Six-state clock model on the stuffed honeycomb lattice, with J₁, J₁′, J₂ and J₂′

The infinite stuffed honeycomb lattice consists of the integer points (x, y), of type A where x − y is divisible by 3 and B elsewhere, with metric R² = x² + xy + y². Each site has an angle φ that is a multiple of 60°, and H = Σ 2J cos(φᵢ − φⱼ), counting each pair once, with couplings labelled by symmetry class.

class | R² | example | pairs per site
1 | 1 | (0,0) to (1,0), A–B | 2
1′ | 1 | (1,0) to (0,1), B–B | 1
2 | 3 | (2,0) to (0,1), B–B | 2
2′ | 3 | (0,0) to (1,1), A–A | 1

Bound the ground-state energy per site, E₀, for (J₁, J₁′, J₂, J₂′) = (−4, 2, 1, −1), (5, 1, 2, −1), (4, 4, −1, −1) and (6, 1, −1, 1).

With spatial averages C = ⟨2cos(φᵢ − φⱼ)⟩, the energy per site is E = 2J₁C₁ + J₁′C₁′ + 2J₂C₂ + J₂′C₂′. An inequality that holds in every state of a small cluster can be averaged over all the cluster's symmetry images. That makes it a linear constraint on these moments in any configuration, periodic or not. Below, a, b, c, … are the values on a cluster's sites, in order, and brackets give the classes of their pairs. Each step adds a constraint that the last optimum violates, and minimizes E again. The steps were picked from a wider search, with the final certificate known.

For (−4, 2, 1, −1), E = −8C₁ + 2C₁′ + 2C₂ − C₂′. Term by term, E ≥ −26 at the moments (C₁, C₁′, C₂, C₂′) = (2, −2, −2, 2).
On the triangle a (−1,0), b (0,0), c (0,1) [ab, bc in class 1; ac in 2], with [ab] for 2cos(a − b), −3[ab] + 2[ac] − 3[bc] ≥ −8 in all 6³ states, so L₁ = 4 − 3C₁ + C₂ ≥ 0. It was −4 at the last optimum; now linear programming gives E ≥ −18 at (2, −2, 2, 2).
On the equilateral triangle a (0,0), b (1,0), c (0,1) [ab, ac in 1; bc in 1′], −3[ab] − 3[ac] + 2[bc] ≥ −8 in all 6³ states, so L₂ = 4 − 3C₁ + C₁′ ≥ 0. It was −4; now E ≥ −46/3 at (2/3, −2, −2, 2).
On (2,0), (0,1), (1,2) [all pairs in class 2], [ab] + [ac] + [bc] ≥ −3 in all 6³ states, so L₃ = 1 + C₂ ≥ 0. It was −1; now E ≥ −14 at (1, −1, −1, 2).
On the centred hexagon a (1,−1), b (2,−1), c (0,0), d (1,0), e (2,0), f (0,1), g (1,1), add these lines, whose means follow the arrows:
  −11([bd] + [cd] + [dg]) − 18([ab] + [ac] + [be] + [cf] + [eg] + [fg]) → −141C₁
  13([ad] + [de] + [df]) → 39C₁′
  14([ae] + [af] + [ef]) → 42C₂
  −8([bc] + [bg] + [cg]) → −24C₂′
Over 6⁷ states the least sum is −192, so L₄ = 64 − 47C₁ + 13C₁′ + 14C₂ − 8C₂′ ≥ 0. It was −26; now E ≥ −186/17 at (30/17, 22/17, 22/17, 2).
On the sites of L₄, add:
  −([bd] + [cd] + [dg]) − 3([ab] + [ac] + [be] + [cf] + [eg] + [fg]) → −21C₁
  [ad] + [de] + [df] → 3C₁′
  2([ae] + [af] + [ef]) → 6C₂
  −([bc] + [bg] + [cg]) → −3C₂′
Over 6⁷ states the least sum is −30, so L₅ = 10 − 7C₁ + C₁′ + 2C₂ − C₂′ ≥ 0. It was −8/17; now E ≥ −98/9 at (14/9, 2/3, 2/3, 10/9).
On a cluster of 7 sites, optimized weights (not listed), checked on all 6⁷ states, give L₆ = 58 − 49C₁ + 15C₁′ + 6C₂ − C₂′ ≥ 0. It was −16/3; now E ≥ −32/3 at (3/2, 5/6, 5/6, 2).
The certificate is E + 32/3 = (1/12)L₄ + (7/24)L₅ + (1/24)L₆, in which no term is negative. From above, a search of periodic cells suggests φ = 180° at (0,1), (2,1); φ = 60° at (1,0), (1,2); otherwise φ = 120°, with periods (2,2), (−2,4) (12-site 2×2 cell). Per cell 2cos(φᵢ − φⱼ) sums to 36 over 24, 10 over 12, 20 over 24 and 24 over 12 pairs, which matches the optimum, so E₀ = −32/3.
Relative to the ordering energy (a uniformly random configuration’s energy minus this one’s), 32/3, the gap went 144%, 69%, 44%, 31%, 2.6%, 2.1%, 0, and dropping one constraint reopens it to 9.8% (L₄), 1.1% (L₅) or 2.1% (L₆). The simpler choice of φ = 180° at (0,1), (2,1); φ = 60° at (1,0), (1,2); otherwise φ = 120°, with periods (3,0), (0,3) (9-site √3×√3 cell) has moments (4/3, 8/9, 1/3, 2), so the certificate's nonzero terms are L₄ = 14/9, L₅ = 2/9 and L₆ = 6, and it lies (1/12)·(14/9) + (7/24)·(2/9) + (1/24)·6 = 4/9 above the lower bound.

For (5, 1, 2, −1), E = 10C₁ + C₁′ + 4C₂ − C₂′. With L₁ to L₆, E ≥ −28 at (−2, −2, −1, 2).
On the sites of L₁, 3[ab] + 2[ac] + 3[bc] ≥ −8 in all 6³ states, so L₇ = 4 + 3C₁ + C₂ ≥ 0. It was −3; now E ≥ −18 at (−1, −2, −1, 2).
On the sites of L₂, [ab] + [ac] + 2[bc] ≥ −4 in all 6³ states, so L₈ = 2 + C₁ + C₁′ ≥ 0. It was −1; now E ≥ −17 at (−1, −1, −1, 2).
On the centred triangle a (1,−1), b (−1,0), c (0,0), d (0,1) [ac, bc, cd in 1; ab, ad, bd in 2], 2[ab] + 5[ac] + 2[ad] + 5[bc] + 2[bd] + 5[cd] ≥ −18 in all 6⁴ states, so L₉ = 6 + 5C₁ + 2C₂ ≥ 0. It was −1; now E ≥ −76/5 at (−4/5, −6/5, −1, 2).
On the sites of L₉, 2[ab] + 3[ac] + 2[ad] + 3[bc] + 2[bd] + 3[cd] ≥ −10 in all 6⁴ states, so L₁₀ = 10 + 9C₁ + 6C₂ ≥ 0. It was −16/5; now E ≥ −44/3 at (−4/3, −2/3, 1/3, 2).
On the sites of L₄, add:
  6([ab] + [ac] + [be] + [cf] + [eg] + [fg]) + 2([bd] + [cd] + [dg]) → 42C₁
  3([ad] + [de] + [df]) → 9C₁′
  6([ae] + [af] + [ef]) → 18C₂
  −4([bc] + [bg] + [cg]) → −12C₂′
Over 6⁷ states the least sum is −66, so L₁₁ = 22 + 14C₁ + 3C₁′ + 6C₂ − 4C₂′ ≥ 0. It was −14/3; now E ≥ −27/2 at (−2, 0, 2, 3/2).
On a cluster of 7 sites, optimized weights (not listed), checked on all 6⁷ states, give L₁₂ = 114 + 80C₁ + 24C₁′ + 24C₂ − 17C₂′ ≥ 0. It was −47/2; now E ≥ −1778/135 at (−4/3, 88/135, 1/3, 82/45).
The certificate is E + 1778/135 = (101/90)L₉ + (13/270)L₁₀ + (7/45)L₁₁ + (1/45)L₁₂. Take φ = 300° at (0,1), (2,1); φ = 60° at (0,2), (1,2); φ = 0° at (1,0), (2,0); otherwise φ = 180°, with periods (3,0), (0,3) (9-site √3×√3 cell). Per cell 2cos(φᵢ − φⱼ) sums to −24 over 18, 8 over 9, 6 over 18 and 18 over 9 pairs, and the moments are (−4/3, 8/9, 1/3, 2), so −1778/135 ≤ E₀ ≤ −118/9. The gap, (1/45)·(8/3) = 8/135, comes from L₁₂ = 8/3. The search did not close it.
Relative to the ordering energy, 118/9, the gap went 114%, 37%, 30%, 16%, 12%, 3.0%, 0.45%, and dropping one constraint widens it to 4.3% (L₉), 1.6% (L₁₀), 0.85% (L₁₁) or 3.0% (L₁₂). The simpler choice of φ = 60° on type A and φ = 240° on type B has moments (−2, 2, 2, 2), so the certificate's nonzero terms are L₁₀ = 4, L₁₁ = 4 and L₁₂ = 16, and it lies (13/270)·4 + (7/45)·4 + (1/45)·16 = 158/135 above the lower bound.

For (4, 4, −1, −1), E = 8C₁ + 4C₁′ − 2C₂ − C₂′. With L₁ to L₁₂, E ≥ −342/17 at (−2, 0, 2, 2/17).
On the sites of L₂, 3[ab] + 3[ac] + 2[bc] ≥ −8 in all 6³ states, so L₁₃ = 4 + 3C₁ + C₁′ ≥ 0. It was −2; now E ≥ −18 at (−1, −1, 2, 2).
The certificate is E + 18 = 2L₈ + 2L₁₃ + 2(2 − C₂) + (2 − C₂′). Take φ = 300° where x − y ≡ 0 mod 3; φ = 180° for 1; otherwise φ = 60° (3-site cell). Per cell 2cos(φᵢ − φⱼ) sums to −6 over 6, −3 over 3, 12 over 6 and 6 over 3 pairs, which matches the optimum, so E₀ = −18.
Relative to the ordering energy, 18, the gap went 12%, 0, and dropping one constraint reopens it to 7.4% (L₈) or 12% (L₁₃). For general couplings the multipliers are (3J₁′ − 2J₁)/2 on L₈, (2J₁ − J₁′)/2 on L₁₃, −2J₂ on (2 − C₂) and −J₂′ on (2 − C₂′). Varying J₂ alone, the proof holds for J₂ ≤ 0.

For (6, 1, −1, 1), E = 12C₁ + C₁′ − 2C₂ + C₂′. With L₁ to L₁₃, E ≥ −28 at (−2, 2, 2, −2).
On (0,0), (1,0), (1,1) [ab, bc in 1; ac in 2′], 3[ab] + 2[ac] + 3[bc] ≥ −8 in all 6³ states, so L₁₄ = 4 + 3C₁ + C₂′ ≥ 0. It was −4; now E ≥ −24 at (−2, 2, 2, 2).
The certificate is E + 24 = L₁₃ + L₁₄ + 6(2 + C₁) + 2(2 − C₂). Take φ = 60° on type A and φ = 240° on type B. Per cell 2cos(φᵢ − φⱼ) sums to −12 over 6, 6 over 3, 12 over 6 and 6 over 3 pairs, which matches the optimum, so E₀ = −24.
Relative to the ordering energy, 24, the gap went 17%, 0, and dropping one constraint reopens it to 2.8% (L₁₃) or 17% (L₁₄). As C₂′ = 2 + L₁₄ − 3(2 + C₁), and C₂′ ≤ 2 always, any configuration within ε of E₀ has 2 − (1/2)ε ≤ C₂′ ≤ 2.

The searches whose results were kept took 0.4 s.